The hyperfine ground state of a manganese ion with 21 nuclei

A spin 2, S₁, has H = Σ A S₁·I (model values, MHz) with 1 × ⁵⁵Mn (I = 5/2, A = 50), 2 × ¹H (I = 1/2, A = 15), 2 × ¹⁴N (I = 1, A = 5), 4 × ¹⁴N (I = 1, A = 4), 6 × ¹⁴N (I = 1, A = 3) and 6 × ¹H (I = 1/2, A = −6). Bound the lowest energy E₀.

Bounds are rounded outwards (lower ones down, upper ones up), term by term in the sums for δ. Errors come from the printed bounds.

E₀ is at least the sum of the minima of H's parts, and for spins a ≤ b a dot product lies between −a(b+1) and ab. Nucleus by nucleus, E₀ ≥ −50×2×(5/2 + 1) − 2×15×(1/2)×(2 + 1) − 2×5×1×(2 + 1) − 4×4×1×(2 + 1) − 6×3×1×(2 + 1) − 6×6×2×(1/2) = −563.

Call the groups' total spins S₂ to S₇. A star of bonds has no sign problem, so by Perron–Frobenius the ground state has each at its largest size, K = 5/2 for S₂, 2×1/2 = 1 for S₃, 2×1 = 2 for S₄, 4×1 = 4 for S₅, 6×1 = 6 for S₆ and 6×1/2 = 3 for S₇. Lieb–Mattis gives its total spin, S = |5/2 + 1 + 2 + 4 + 6 − 3 − 2| = 21/2. The collinear state gives E₀ ≤ −2×(50×5/2 + 15×1 + 5×2 + 4×4 + 3×6 + 6×3) = −404, and group by group E₀ ≥ −50×2×(5/2 + 1) − 15×1×(2 + 1) − 5×2×(2 + 1) − 4×2×(4 + 1) − 3×2×(6 + 1) − 6×2×3 = −543.

Slice the couplings into nested layers, each with one coupling to a sum of spins S(…):
  35 S₁·S₂ ≥ −35×2×(5/2 + 1) = −245
  10 S₁·S(2,3) ≥ −10×2×(7/2 + 1) = −90
  S₁·S(2,3,4) ≥ −1×2×(11/2 + 1) = −13
  S₁·S(2,3,4,5) ≥ −1×2×(19/2 + 1) = −21
  3 S₁·S(2…6) ≥ −3×2×(31/2 + 1) = −99
  −6 S₁·S₇ ≥ −6×2×3 = −36
So E₀ ≥ −504.

The negative couplings give at least −36, and the positive ones can be treated better. Split S₁ into 4 spins 1/2, and minimize each alone. For spin 1/2 and A > 0 the ground state has every group up and the central spin down, mixed with single flip-flops. Its energy is −ΣAK/2 − δ, where the secular equation reads δ = Σ A²K/(2ΣAK + 2δ − A). Here 2ΣAK = 368 and A²K = 50²×5/2 = 6250, 15²×1 = 225, 5²×2 = 50, 4²×4 = 64, 3²×6 = 54. The right side falls with δ, so upper and lower bounds alternate, starting from half the largest A:
  δ ≤ 25 gives δ ≥ 6250/368 + 225/403 + 50/413 + 64/414 + 54/415 ≥ 16.98 + 0.55 + 0.12 + 0.15 + 0.13 = 17.93
  δ ≥ 17.93 gives δ ≤ 6250/353.86 + 225/388.86 + 50/398.86 + 64/399.86 + 54/400.86 ≤ 17.67 + 0.58 + 0.13 + 0.17 + 0.14 = 18.69
  δ ≤ 18.69 gives δ ≥ 6250/355.38 + 225/390.38 + 50/400.38 + 64/401.38 + 54/402.38 ≥ 17.586 + 0.576 + 0.124 + 0.159 + 0.134 = 18.579
  δ ≥ 18.579 gives δ ≤ 6250/355.158 + 225/390.158 + 50/400.158 + 64/401.158 + 54/402.158 ≤ 17.598 + 0.577 + 0.125 + 0.16 + 0.135 = 18.595
So E₀ ≥ −36 − 4×(368/4 + 18.595) = −478.38.

From above, couple spins of sizes a and b to c (a ⊗ b → c), step by step. In a coupled state Sᵢ acts as gᵢS(X) (projection theorem), with g = 1 at first. Joining X to Y adds the energy G times the product S(X)·S(Y), where G = Σ A gᵢgⱼ over the bonds between them:
  Align S(1,7) to 5: g = 2/5 for spin 2 and 3/5 for spin 3, inner bonds −6×6 = −36.
  Align S(3,4,5,6) to 13: g = 1/13 for spin 1, 2/13 for spin 2, 4/13 for spin 4 and 6/13 for spin 6.
  S(1,7) with S₂, 5 ⊗ 5/2 → 5/2: product (8.75 − 30 − 8.75)/2 = −15, G = 50×(2/5) = 20, energy −300; g scales by (30 − 15)/8.75 = 12/7 and −5/7.
  S(1,2,7) with S(3,4,5,6), 5/2 ⊗ 13 → 21/2: product (120.75 − 8.75 − 182)/2 = −35, G = 15×(1/13)×(24/35) + 5×(2/13)×(24/35) + 4×(4/13)×(24/35) + 3×(6/13)×(24/35) = 1416/455, energy −1416/13.
So E₀ ≤ −36 − 300 − 1416/13 = −5784/13, with S = 21/2.

Diagonalizing 5132 states certifies −466.29 ≤ E₀ ≤ −466.28 MHz. Measured from the upper end, and relative to the 62.28 that it gains below the collinear state, the errors are 155% for nuclei, 123% for groups, 61% for layers, 19% for δ and 34% for the coupled state. At total Sᶻ = 21/2, ⟨Sᶻ⟩ ≈ −1.588 for S₁, 2.086 for S₂, 0.939 for S₃, 1.950 for S₄, 3.920 for S₅, 5.913 for S₆ and −2.718 for S₇, which add up to it apart from rounding.